How much frustration a ferromagnet on the Shastry–Sutherland lattice with the diagonals of its squares survives, J = (−0.5, −1, J₃)

Spins 1/2 sit on the infinite Shastry–Sutherland lattice with the diagonals of its squares. Its 2D cell has four sites (A1 to A4), and A3(0,−1) is A3 shifted by (0,−1) cells. Each cell's 14 bonds form three symmetry classes:
class 1, J₁ = −0.5: A1–A3, A1–A3(0,−1), A1–A4, A1–A4(−1,0), A2–A3, A2–A3(1,0), A2–A4, A2–A4(0,1) (making a connected net)
class 2, J₂ = −1: A1–A2(−1,0), A3–A4(0,1) (making dimers)
class 3, J₃ > 0: A1–A2, A1–A2(−1,−1), A3–A4, A3–A4(−1,1) (diagonals, making chains)
H = Σ J Sᵢ·Sⱼ counts each bond once, with ħ = 1. Bound J₃*, the largest J₃ at which the fully polarized state is a ground state.

Bounds are rounded outwards (lower ones down, upper ones up), and a tiny safety margin can shift even round values. Gaps and percentages come from the printed bounds.

Let p₁, p₂, p₃ average the singlet projector Π = 1/4 − S·S by class. A cell's energy exceeds the polarized state's by 4p₁ + 2p₂ − 4J₃p₃. Three spins obey aΠ₁₂ + bΠ₂₃ ≥ Π₁₃/(1/a + 1/b) for a, b > 0, like conductances in series. The path A1–A4–A2 spans a class-3 bond. Sharing each ferromagnetic coupling among that path's symmetry copies gives 1/2 to each of its two class-1 bonds. So J₃* ≥ 1/(2 × 2) = 1/4.

To test a magnon, tilt the spins by small angles proportional to u = 1, −1, 0, 0 on A1, A2, A3, A4, changing sign with each step along the first or second axis. A bond's Π is then proportional to (Δu)², and by class Σ(Δu)² is 8 × 1² = 8, 0 and 2 × 2² = 8. So J₃* ≤ (0.5 × 8)/8 = 1/2 = 0.5.

Each of these optimized states lies below the polarized one for J₃ over its entry, by interval arithmetic.
state | J₃* ≤
two magnons over 3000 nearby relative positions, with Bloch phases (0°, 0°) per cell | 0.440
three magnons over 9000 nearby relative positions, with Bloch phases (0°, 0°) per cell | 0.449
four magnons over 12000 nearby relative positions, with Bloch phases (0°, 0°) per cell | 0.443
eight unentangled spins, repeated by (1,1) (1,−1), with p₃ = 0.50 | 0.501
one 16-site cluster, repeated by (2,−2) (1,1), with p₃ = 0.57 | 0.431
one 16-site cluster joined by four 4-site gates, repeated by (2,−2) (1,1), with p₃ = 0.60 | 0.410

Spread the coefficients of 4p₁ + 2p₂ − 4J₃p₃ over a cluster to make an operator W, perhaps with added terms whose weights cancel over equivalent places. If W ≥ 0, then summing its symmetry copies shows that no state lies below the polarized one, so J₃* ≥ J₃. Here are six of 50 clusters tried with tuned weights, each the best trade-off of bound and simplicity in its size range, except III, picked as a weaker contrast:
I, a class-1 bond with four of its nine neighbours: A1, A3, A2, A4, A2(−1,0), A4(−1,1)
II, a class-1 bond with six of its nine neighbours: A1, A3, A2, A4, A2(−1,0), A1(0,1), A4(−1,1), A3(0,−1)
III, a class-2 bond with six of its ten neighbours and two further sites: A1, A2(−1,0), A3, A4(−1,0), A4(0,1), A3(−1,−1), A2, A1(−1,0), A1(0,1), A2(−1,−1)
IV, a class-1 bond with eight of its nine neighbours and one further site: A1, A3, A2, A4, A2(−1,0), A4(−1,0), A3(0,−1), A1(0,1), A4(−1,1), A2(−1,−1), A3(−1,0)
V, A1 with its seven neighbours and five further sites: A1, A2(−1,0), A4, A3(0,−1), A2(0,−1), A3, A4(−1,0), A2, A2(−1,−1), A1(1,0), A1(0,−1), A4(0,−1), A3(1,−1)
VI, a class-2 bond with its ten neighbours and two further sites: A1, A2(−1,0), A3, A4(−1,0), A4(0,1), A3(−1,−1), A2, A1(−1,0), A1(0,1), A2(−1,−1), A4, A3(−1,0), A3(0,−1), A4(−1,1)
The table has the best J₃ at which a search by Newton's method certified each, to 0.001, with the number of free weights in brackets.
cluster | sites | equal weights | tuned weights | added pair terms | added four-site terms | gap relative to 0.410 | seconds
I | 6 | 0.291 | 0.297 (7) | 0.302 (8) | 0.306 (15) | 25% | 0.5
II | 8 | 0.287 | 0.325 (12) | 0.327 (18) | 0.338 (80) | 18% | 2
III | 10 | 0.199 | 0.249 (3) | 0.249 (4) | 0.249 (6) | 39% | 2
IV | 11 | 0.336 | 0.340 (21) | 0.350 (44) | not run | 15% | 18
V | 13 | 0.319 | 0.354 (13) | 0.360 (29) | not run | 12% | 18
VI | 14 | 0.304 | 0.356 (7) | 0.363 (14) | not run | 11% | 14

At J₃ = 0.35, number the sites of V from 1 to 13 and share out these weights evenly:
Π, class 1, total 4: 0.71 over 1–3, 1–4; 0.6 over 1–6, 1–7; −0.03 over 2–6, 2–7; 0.48 over 3–5, 4–5; 0.6 over 3–8, 4–9; 0.45 over 3–10, 4–11; 0.38 over 5–12, 5–13; 0.48 over 6–8, 7–9; 0.33 over 10–13, 11–12
Π, class 2, total 2: 0.38 over 1–2; 0.65 over 3–4; 0.97 over 8–10, 9–11
Π, class 3, total −1.4: −0.47 over 1–8, 1–9; −0.35 over 3–6, 4–7; −0.31 over 3–13, 4–12; −0.27 over 5–10, 5–11
Interval Cholesky factorization proves W ≥ 0.0097 outside the polarized multiplet, where it vanishes, so J₃* ≥ 0.35. The table's 0.354 comes from a separate certificate at that J₃, with the weights tuned to seven decimals.

The best lower bound is the table's entry for VI with added pair terms, whose certificate isn't printed. So 0.363 ≤ J₃* ≤ 0.410. Cluster VI closes 71% of the distance from 0.25 to 0.410. The softest single magnon found would put the threshold at 0.500, which the state of one 16-site cluster joined by four 4-site gates proves too high by at least 0.090.